Ground-state energy in 11 dimensions of jellium with the softened repulsion 1/√(r² + 1)

Identical classical particles lie in 11 dimensions at mean density 1, with the pair energy v(r) = 1/√(r² + 1). A uniform neutralizing background removes the k = 0 Fourier component. Bound e₀, the infimum of the energy per particle e over all periodic configurations, with any cell and any number of particles in it.

Bounds are rounded outwards (lower ones down, upper ones up). Gaps come from the printed bounds.

The potential is a mixture of Gaussians, v = ∫ exp(−τr²) dμ with dμ = τ^(−1/2) exp(−τ) dτ/√π. Each is positive and has a positive transform, so it contributes at least the larger of 0 and [(π/τ)^(11/2) − 1]/2, before the background is subtracted. So split v at τ = π into the narrow part s and the wide part w, with ŵ(k) = ∫₀^π (π/τ)^(11/2) exp(−π²k²/τ) dμ. Poisson summation gives
e = b + ½ Σ n s(r) + ½ Σ m ŵ(k),
where n is the mean number of partners at distance r, m ≥ 0 is the Bragg intensity at |k| > 0 (1 for each reciprocal vector of a lattice), and transforms use exp(−2πik·x). Both sums are nonnegative, as in Onsager's argument, so e₀ ≥ b = [−ŝ(0) − w(0)]/2 ≈ (−0.005063 − 0.9878111)/2, which rounds down to −0.4964371.

The lowest six of 10 crystals, with both sums taken over all shells and their tails bounded:
crystal | first two r (n) | ½ Σ n s | first two k (m) | ½ Σ m ŵ | e, at most
A₁₁⁺³ | 1.396 (132), 1.612 (990) | 0.00119 | 1.433 (132), 1.52 (440) | 0.00628 | −0.48896
A₁₁⁺⁴ | 1.433 (132), 1.52 (440) | 0.00118 | 1.396 (132), 1.612 (990) | 0.00668 | −0.48857
D₁₁⁺ | 1.414 (220), 1.658 (1024) | 0.00125 | 1.414 (220), 1.658 (1024) | 0.00718 | −0.48800
A₁₁⁺² | 1.345 (132), 1.648 (924) | 0.00142 | 1.357 (132), 1.487 (132) | 0.00936 | −0.48565
A₁₁⁺⁶ | 1.357 (132), 1.487 (132) | 0.001416 | 1.345 (132), 1.648 (924) | 0.009767 | −0.48525
D₁₁* | 1.065 (22), 1.506 (220) | 0.0024740 | 1.328 (220), 1.878 (5302) | 0.0176332 | −0.47632

The sums can't both be small. For any radial Schwartz function g, Σ n g(r) − Σ m ĝ(k) = ĝ(0) − g(0), so g ≤ s and ĝ ≥ −ŵ give Cohn and Kumar's bound e₀ ≥ b + [ĝ(0) − g(0)]/2. One shell, the same in r and k, satisfies this identity for every cubic in x = πr² times e⁻ˣ if 8x² − 90x + 195 = 0 and n = m = eˣ/((4/11)x − 1). The larger root is x = 8.320, so r = 1.6274 and n = 2028. A cubic can thus gain at most (2028/2)(8.823×10⁻⁷ + 3.592×10⁻⁶), which rounds up to 0.00454. With x = πr² and y = πk², the transform takes x, x², x³ times e⁻ˣ to 5.5 − y, 35.75 − 13y + y², 268.125 − 146.25y + 22.5y² − y³ times e⁻ʸ. So
g = (−0.0129 − 0.00207x + 0.0013x² − (9.85×10⁻⁵)x³) e⁻ˣ has
ĝ = (−0.0042203125 − 0.000424375y − 0.00091625y² + (9.85×10⁻⁵)y³) e⁻ʸ.
Interval arithmetic proves both inequalities for this pair, which gains 0.00433984375: e₀ ≥ −0.4921.

Optimized polynomials, verified in the same way. Gaps are relative to the correlation energy, 0.4890, by which the upper bound undercuts the 0 of uncorrelated particles. The shells (uncertified) are the first with a weight over 0.001 in the relaxed optimum, the cheapest n, m ≥ 0 that obey Poisson's formula to that degree. No configuration need have them.
degree | r (n) | k (m) | lower bound | gap | seconds
3 | 1.627 (2028) | 1.627 (2028) | −0.49191 | 0.60% | 0.07
7 | 1.567 (1186), 2.191 (3.42×10⁴) | 1.567 (1186), 2.191 (3.42×10⁴) | −0.49077 | 0.37% | 0.09
11 | 1.552 (1038), 2.119 (2.03×10⁴) | 1.552 (1038), 2.12 (2.03×10⁴) | −0.49048 | 0.31% | 0.1
19 | 1.548 (991), 2.093 (1.65×10⁴) | 1.548 (991), 2.093 (1.65×10⁴) | −0.49039 | 0.29% | 0.2
31 | 1.547 (986), 2.089 (1.60×10⁴) | 1.547 (986), 2.089 (1.60×10⁴) | −0.49038 | 0.29% | 0.2
So −0.49038 ≤ e₀ ≤ −0.48896.

On the A₁₁⁺³ crystal, the slack n (s − g)/2 or m (ŵ + ĝ)/2 of the last g is shared as 32.5% at r = 1.396, 7.0% at r = 1.612, 3.3% at r = 1.974, 31.7% at k = 1.433, 2.5% at k = 1.52, 18.7% at k = 1.755 and 4.3% farther out.